A ring of 20 squares around 1/6 of a flux quantum

· A · · · ·
· B · · · ·
C D E F G H
I J K L M ·
N O ○ P · ·
Q R S T · ·

A flux f = 1/6 threads the hole ○, and the lettered unit squares are field-free, with Neumann walls. Bound the lowest eigenvalue λ₁ of the continuum magnetic Laplacian.

Bounds, including those on the difference between two levels, are rounded outwards (lower ones down, upper ones up). Gaps and that difference come from the printed bounds.

For an upper bound, let ψ have constant modulus, and let its phase change only across the strips from the hole to the outside: P and S of length 1; EK and NO of length 2. They add like resistors, to Σ1/length = 3, so λ₁ ≤ (π/3)²/(20×3) ≤ 0.0183.

From below, split ψ into its means on the squares and a remainder, which costs at least π². That gives 1/λ₁ ≤ 1/a + 1/π², where a is the lowest level of the squares' graph Laplacian, with the phase π/3 on RS. Less 0.00819, that matrix has these Gaussian pivots:

square | neighbours | diagonal | pivot
A | B | 0.99181 | 0.992
B | A D | 1.99181 | 0.984
C | D I | 1.99181 | 1.992
D | B C E J | 3.99181 | 2.473
E | D F K | 2.99181 | 2.587
F | E G L | 2.99181 | 2.605
G | F H M | 2.99181 | 2.608
H | G | 0.99181 | 0.608
I | C J N | 2.99181 | 2.369
J | D I K O | 3.99181 | 2.863
K | E J L | 2.99181 | 1.999
L | F K M P | 3.99181 | 2.760
M | G L | 1.99181 | 0.736
N | I O Q | 2.99181 | 2.404
O | J N R | 2.99181 | 1.778
P | L T | 1.99181 | 1.261
Q | N R | 1.99181 | 1.394
R | O Q S | 2.99181 | 1.150
S | R T | 1.99181 | 1.122
T | P S | 1.99181 | 2.0×10⁻⁵

All 20 are positive, so a > 0.00819 and λ₁ ≥ 0.00818. On Crouzeix–Raviart triangles of diameter h:

h | edges | Liu's bound | linear Ritz | gap/Ritz | time
1 | 134 | 0.0090 | 0.0117 | 23% | 10 ms
1/2 | 508 | 0.0097 | 0.0108 | 10% | 20 ms
1/4 | 1976 | 0.00998 | 0.01041 | 4.1% | 40 ms
1/8 | 7792 | 0.01010 | 0.01028 | 1.8% | 0.2 s

Given Liu's bound on a higher level, Lehmann–Goerisch with quartic elements encloses two.

f | graph bound | given | λ₁ | λ₂ | strips' bound
1/12 | 0.00208 | λ₃ ≥ 0.323 | 0.002604 to 0.002605 | 0.2588 to 0.2589 | π²/2160 ≤ 0.00457
1/6 | 0.00818 | λ₃ ≥ 0.331 | 0.01018 to 0.01019 | 0.2405 to 0.2406 | π²/540 ≤ 0.0183
1/4 | 0.0175 | λ₃ ≥ 0.339 | 0.02197 to 0.02198 | 0.2176 to 0.2177 | π²/240 ≤ 0.0412
1/3 | 0.0290 | λ₃ ≥ 0.345 | 0.03625 to 0.03626 | 0.1941 to 0.1942 | π²/135 ≤ 0.0732
5/12 | 0.0395 | λ₃ ≥ 0.349 | 0.04949 to 0.04950 | 0.1748 to 0.1749 | 5π²/432 ≤ 0.115
1/2 | 0.0442 | λ₃ ≥ 0.35 | 0.05535 to 0.05536 | 0.1669 to 0.1670 | π²/60 ≤ 0.165

At f = 1/2 they avoid crossing by 0.111 to 0.112, and the lower quartic state has these probabilities, in percent and uncertified:

  · 9.3   ·   ·   ·   ·
  · 8.3   ·   ·   ·   ·
6.8 6.9 6.4 6.0 6.3 6.8
5.8 5.6 5.3 4.7 5.4   ·
4.4 3.9   ○ 1.8   ·   ·
3.5 2.2 0.4 0.2   ·   ·